Bounds on the magnetization curve of the spin-1 Heisenberg antiferromagnet on a modulated dice lattice, J = (2/3, 1)

Spins 1 sit on an infinite dice lattice with a periodic pattern of couplings. Its 2D cell has nine sites (A, B1, B2, C1 to C6), and C1(0,−1) is C1 shifted by (0,−1) cells. Each cell's 18 bonds form two symmetry classes:
class 1, J₁ = 2/3: A–C1(0,−1), A–C2, A–C3, A–C4(0,−1), A–C5, A–C6 (making six-arm stars)
class 2, J₂ = 1: B1–C1, B1–C2, B1–C3, B1–C4, B1–C5(1,0), B1–C6(1,0), B2–C1(−1,0), B2–C2(−1,1), B2–C3, B2–C4, B2–C5, B2–C6(0,1) (making a connected net)
H = Σ J Sᵢ·Sⱼ − h Σ Sᶻᵢ counts each bond once, with ħ = 1. Bound the ground-state energy per site e at every h ≥ 0, and the field h* at which all spins become polarized.

Decimal bounds and ranges are rounded outwards (lower ends down, upper ends up). Gaps and the trial energy's size come from the rounded bounds.

Let c₁, c₂ be the mean of ⟨S·S⟩ over each class, and m that of ⟨Sᶻ⟩, which by site letter is m = (1/9)m(A) + (2/9)m(B) + (2/3)m(C). Then e = (4/9)c₁ + (4/3)c₂ − hm. A piece with total spin T has Tᶻ ≤ T, so any rising line under its levels, plotted against T, is an operator inequality in Tᶻ. Averaged over the piece's symmetry copies, it holds for these means in any state. S₁, S₂, … are a piece's spins as listed, and a sum of spins shares its letter with its quantum number.

The bond A–C1(0,−1) has levels −2, −1, 1 at T = 0, 1, 2, so c₁ ≥ max[−2, m(A) + m(C) − 2, 2m(A) + 2m(C) − 3].
The bond B1–C1 likewise gives c₂ ≥ max[−2, m(B) + m(C) − 2, 2m(B) + 2m(C) − 3].
(a) On the six-arm star {B1, C1, C2, C3, C4, C5(1,0), C6(1,0)}, K = S₂+…+S₇ and T = S₁+K give S₁·K = (1/2)T(T+1) − (1/2)K(K+1) − 1. Its lowest level for each T is −2, −3, −4, −5, −6, −7, −1, 6 at T = 0, 1, 2, 3, 4, 5, 6, 7, and Tᶻ averages to m(B) + 6m(C). So
  6c₂ ≥ max[−7, 6m(B) + 36m(C) − 37, 7m(B) + 42m(C) − 43].
(b) On the square {A, B1, C2, C3} (opposite corners first), K = S₁+S₂, L = S₃+S₄ and T = K+L give K·L = (1/2)T(T+1) − (1/2)L(L+1) − (1/2)K(K+1). Its lowest level for each T is −6, −5, −3, 0, 4 at T = 0, 1, 2, 3, 4, and Tᶻ averages to m(A) + m(B) + 2m(C). So
  2c₁ + 2c₂ ≥ max[−6, m(A) + m(B) + 2m(C) − 6, 2m(A) + 2m(B) + 4m(C) − 7, 3m(A) + 3m(B) + 6m(C) − 9, 4m(A) + 4m(B) + 8m(C) − 12].
(c) The square {B1, B2, C3, C4} (opposite corners first) has the levels of (b), and Tᶻ averages to 2m(B) + 2m(C). So
  4c₂ ≥ max[−6, 2m(B) + 2m(C) − 6, 4m(B) + 4m(C) − 7, 6m(B) + 6m(C) − 9, 8m(B) + 8m(C) − 12].
(d) The six-arm star {A, C2, C3, C5, C6, C1(0,−1), C4(0,−1)} has the levels of (a), and Tᶻ averages to m(A) + 6m(C). So
  6c₁ ≥ max[−7, 6m(A) + 36m(C) − 37, 7m(A) + 42m(C) − 43].

Minimizing e under these, with c₁ ≤ 1, c₂ ≤ 1, |m(A)| ≤ 1, |m(B)| ≤ 1 and |m(C)| ≤ 1, gives a broken line:
h | optimal c₁, c₂ | optimal m(A), m(B), m(C) | e ≥
0 to 4 | −7/6, −7/6 | −3/10, −3/10, 53/60 | −56/27 − (22/45)h
4 to 6 | −1/2, −7/6 | 11/30, −3/10, 53/60 | −16/9 − (76/135)h
6 to 20/3 | −1/2, −1 | 11/30, −2/15, 53/60 | −14/9 − (3/5)h
20/3 to 180/23 | 0, −3/4 | 37/60, 7/60, 53/60 | −1 − (41/60)h
180/23 to 8 | 0, −1/6 | 26/45, 7/15, 83/90 | −2/9 − (317/405)h
8 to 323/39 | 38/45, −1/6 | 1, 7/15, 83/90 | 62/405 − (112/135)h
323/39 to 88/9 | 6/7, 0 | 1, 4/7, 13/14 | 8/21 − (6/7)h
above 88/9 | 1, 1 | 1, 1, 1 | 16/9 − h
As e is concave in h, and its slope is at least −1, only the corners need proof, each by a positive combination of the inequalities. For example:
  h = 0: e = (4/3)c₂ + (4/9)c₁ ≥ −14/9 − 14/27 = −56/27
  h = 180/23: e = (28/69)(c₁ − 2m(A) − 2m(C)) + (12/23)(c₂ − m(B) − 6m(C)) + (4/207)(2c₁ + 2c₂ − 3m(A) − 3m(B) − 6m(C)) + (80/207)(2c₂ − 3m(B) − 3m(C)) ≥ −28/23 − 74/23 − 4/23 − 40/23 = −146/23
  h = 88/9: e = (16/81)(−m(A)) + (4/9)(c₁ − 2m(A) − 2m(C)) + (20/27)(c₂ − 2m(B) − 2m(C)) + (8/81)(6c₂ − 7m(B) − 42m(C)) ≥ −16/81 − 4/3 − 20/9 − 344/81 = −8

Trial states give upper bounds. In the cone state the spins have azimuth 0° at A, 0° at B1, 0° at B2, 180° at C1, 180° at C2, 180° at C3, 180° at C4, 180° at C5, 180° at C6 in every cell, and one polar angle θ. So e ≤ −(16/9) sin²θ + (16/9) cos²θ − h cos θ, which is least at cos θ = (9/64)h, up to 1.
State 1 has A, B1 and B2 down and the rest up: c₁ = −1, c₂ = −1 and m = 1/3, so e ≤ −16/9 − (1/3)h.
State 2 has B1 and B2 down and the rest up: c₁ = 1, c₂ = −1 and m = 5/9, so e ≤ −8/9 − (5/9)h.
State 3 has all spins up: c₁ = 1, c₂ = 1 and m = 1, so e ≤ 16/9 − h.

The pieces are added one at a time below. Gaps are relative to 1.777, the size of the trial energy at h = 0. The last column is what the inequalities allow once e is at most the trial energy, before that is rounded.
h | e ≥ from bonds | with (a) | with (b) | with (c) | with (d) | e ≤ | gap | m over its saturated value
0 | −3.556 | −2.445 | −2.371 | −2.371 | −2.075 | −1.777 (state 1) | 17% | ≤ 0.57
2 | −4.223 | −3.371 | −3.112 | −3.089 | −3.052 | −2.444 (state 1) | 34% | 0.18 to 0.67
4 | −4.889 | −4.297 | −4.075 | −4.030 | −4.030 | −3.111 (state 2) | 52% | 0.25 to 0.85
6 | −5.778 | −5.445 | −5.260 | −5.156 | −5.156 | −4.309 (cone) | 48% | 0.37 to 0.98
8 | −7.112 | −6.667 | −6.630 | −6.484 | −6.484 | −6.222 (state 3) | 15% | 0.54 to 1.00

Above h = 88/9 the lower bound equals the polarized state's energy, so h* ≤ 88/9. The cone is lower than that state up to h = 64/9. Small tilts εu, with u = 2, 5, 5, −2, −2, −2, −2, −2, −2 on A, B1, B2, C1, C2, C3, C4, C5, C6, do better. As Σ(uᵢ − uⱼ)² is 96 and 588 by class, they change a cell's energy by ε²/2 times hΣSᵢuᵢ² − ΣJSᵢSⱼ(uᵢ − uⱼ)² = 78h − 652, which is negative for h < 326/39. So 8.358 ≤ h* ≤ 9.778.